Classical Heisenberg spins on the rhombohedral lattice of chains, with J₁, J₂, J₃ and J₅

The infinite rhombohedral lattice of chains consists of the integer points (x, y, z) with x − y ≡ z mod 3, with metric R² = 10x² + 10xy + 10y² + z². Each site has a classical unit vector S in three dimensions, and H = Σ J Sᵢ·Sⱼ, counting each pair once, with couplings labelled by symmetry class.

class | R² | example | pairs per site
1 | 9 | (0,0,0) to (0,0,3) | 1
2 | 11 | (0,0,0) to (1,0,1) | 3
3 | 14 | (0,0,0) to (0,1,2) | 3
5 | 30 | (0,0,0) to (1,1,0) | 3

Bound the ground-state energy per site, E₀, for (J₁, J₂, J₃, J₅) = (10, −10, 5, −9), (20, 8, 9, 9), (6, 2, 1, 1) and (−8, 4, −7, 4).

Decimal bounds are rounded outwards (lower ones down, upper ones up). Gaps come from the printed bounds.

The Luttinger–Tisza method relaxes |S| = 1 on every site to ⟨|S|²⟩ = 1 on average. The energy is then a quadratic form in Fourier modes, so E₀ ≥ min λ(k), where λ is Λ = ½ Σ J e^(ik·r), summed over the separations r. Here k·r = ux + vy + wz.
Λ = J₁ cos 3w + J₂(cos(u+w) + cos(u−v−w) + cos(v−w)) + J₃(cos(u−2w) + cos(u−v+2w) + cos(v+2w)) + J₅(cos(2u−v) + cos(u+v) + cos(u−2v))

Symmetric points of the zone give:
k₁ = (0°, 0°, 0°): J₁ + 3J₂ + 3J₃ + 3J₅
k₂ = (180°, 0°, 0°): J₁ − J₂ − J₃ − J₅
k₃ = (−60°, 60°, 60°): J₂ − J₁ − J₃ − J₅
k₄ = (120°, −120°, 60°): 3J₃ + 3J₅ − J₁ − 3J₂

For (10, −10, 5, −9), in terms of each class's mean C = ⟨Sᵢ·Sⱼ⟩, the energy per site is E = 10C₁ − 30C₂ + 15C₃ − 27C₅ ≥ −82. A squared sum of the spins a, b, c, … of a cluster is never negative, and averaging it over the cluster's symmetry images constrains these means. Brackets give the classes of its pairs. Elaborate squares can do better than simple ones, but are listed only where they match the best bound from λ.
On the triangle a (0,0,0), b (1,0,1), c (0,1,2) [ab, bc in class 2; ac in 3], L₁ = ⟨|a − b + c|²⟩ = 3 − 4C₂ + 2C₃ ≥ 0. So E + 119/2 = (15/2)L₁ + 10(1 + C₁) + 27(1 − C₅) ≥ 0.
In floating point, λ = −32, 24, −16, 8 at the symmetric points. A numerical search suggests the line k = (0, 0, q). Along it, with t = cos q, λ = 40t³ + 30t² − 60t − 42, which is least at t = 1/2. The least found is −119/2, at k = (0°, 0°, 60°).
Coplanar spins at azimuth k·r on the site at r, with k = (0°, 0°, 60°), all at polar angle 90° (as whenever none is given), have C = (−1, 1/2, −1/2, 1) and E = −119/2. So E₀ = −119/2. Relative to the size of the upper bound, the gaps were 38% (bonds) and 0 (squares). The lower bound used only ⟨|S|²⟩ = 1, so it holds for every mode. The uniform mode has eigenvalue −32, so at magnetization M, E ≥ −119/2 + (55/2)M², and a field h ≥ 55, which adds −hM, saturates the spins.

For (20, 8, 9, 9), E = 20C₁ + 24C₂ + 27C₃ + 27C₅ ≥ −98.
On the 5-site cluster a (1,0,−2), b (2,−1,0), c (0,0,0), d (1,1,0), e (1,0,1) [ae in 1; be, ce, de in 2; ab, ac, ad in 3; bc, bd, cd in 5], L₂ = ⟨|a + b + c + d + e|²⟩ = 5 + 2C₁ + 6C₂ + 6C₃ + 6C₅ ≥ 0.
On the tetrahedron a (0,0,0), b (1,1,0), c (−1,2,0), d (0,1,2) [ad, bd, cd in 3; ab, ac, bc in 5], ⟨|a + b + c + d|²⟩ = 4 + 6C₃ + 6C₅, so L₃ = 2 + 3C₃ + 3C₅ ≥ 0. So E + 34 = 4L₂ + L₃ + 12(1 + C₁) ≥ 0.
Here λ = 98, −6, −30, 10 at the symmetric points. The least found is −302/9, at k = (120°, 3.7°, 60°). A grid of N steps along each reciprocal period misses at most B(2π/N)²/8, where B sums bounds on Λ's second derivatives in those phases. With B = 240, the grids N = 8, 64, 8192 (refined only where needed, in interval arithmetic) have the least λ = −33.1421, −302/9, −302/9, and so prove E₀ ≥ −51.7, −33.85, −33.5556, in 0.2 s.
Coplanar spins with k = (120°, 3.7°, 60°) have C = (−1, 0.036563, −0.036563, −0.497995) and E ≤ −33.5555. So −33.5556 ≤ E₀ ≤ −33.5555. The gaps were 192% (bonds), 1.3% (squares) and 0.00030% (Luttinger–Tisza, all from the grid and rounding).

For (6, 2, 1, 1), E = 6C₁ + 6C₂ + 3C₃ + 3C₅ ≥ −18.
On the sites of L₃, ⟨|a + b + c − d|²⟩ = 4 − 6C₃ + 6C₅, so L₄ = 2 − 3C₃ + 3C₅ ≥ 0.
On the sites of L₂, ⟨|2a + b + c + d + 3e|²⟩ = 16 + 12C₁ + 18C₂ + 12C₃ + 6C₅, so L₅ = 8 + 6C₁ + 9C₂ + 6C₃ + 3C₅ ≥ 0. So E + 8 = (1/3)L₄ + (2/3)L₅ + 2(1 + C₁) ≥ 0.
Here λ = 18, 2, −6, −6 at the symmetric points. The least found is −8, at k = (120°, −30°, 60°).
Coplanar spins with k = (120°, −30°, 60°) have C = (−1, −1/3, 1/3, −1/3) and E = −8. So E₀ = −8. The gaps were 125% (bonds) and 0 (squares).

For (−8, 4, −7, 4), E = −8C₁ + 12C₂ − 21C₃ + 12C₅ ≥ −53.
On the sites of L₂, ⟨|b + c + d + e − 2a|²⟩ = 8 − 4C₁ + 6C₂ − 12C₃ + 6C₅, so L₆ = 4 − 2C₁ + 3C₂ − 6C₃ + 3C₅ ≥ 0.
On the sites of L₂, L₇ = ⟨|b + c + d + e − a|²⟩ = 5 − 2C₁ + 6C₂ − 6C₃ + 6C₅ ≥ 0. So E + 31/2 = 3L₆ + (1/2)L₇ + (1 − C₁) ≥ 0.
Here λ = −5, −9, 15, −13 at the symmetric points. A numerical search suggests the line k = (q, 0, 0). Along it, with t = cos q, λ = 8t² + 2t − 15, which is least at t = −1/8, where it is −121/8. The least found is −121/8, at k = (97.2°, 0°, 0°). With B = 126, the grids N = 8, 64, 8192 have the least λ = −15, −15.1192, −15.1250, and so prove E₀ ≥ −24.8, −15.28, −15.1251, in 0.4 s.
Coplanar spins with k = (97.2°, 0°, 0°) have C = (1, 0.2497778, 0.2497778, −0.4064165) and E ≤ −15.1249. So −15.1251 ≤ E₀ ≤ −15.1249. The gaps were 250% (bonds), 2.5% (squares) and 0.0013% (Luttinger–Tisza, all from the grid and rounding).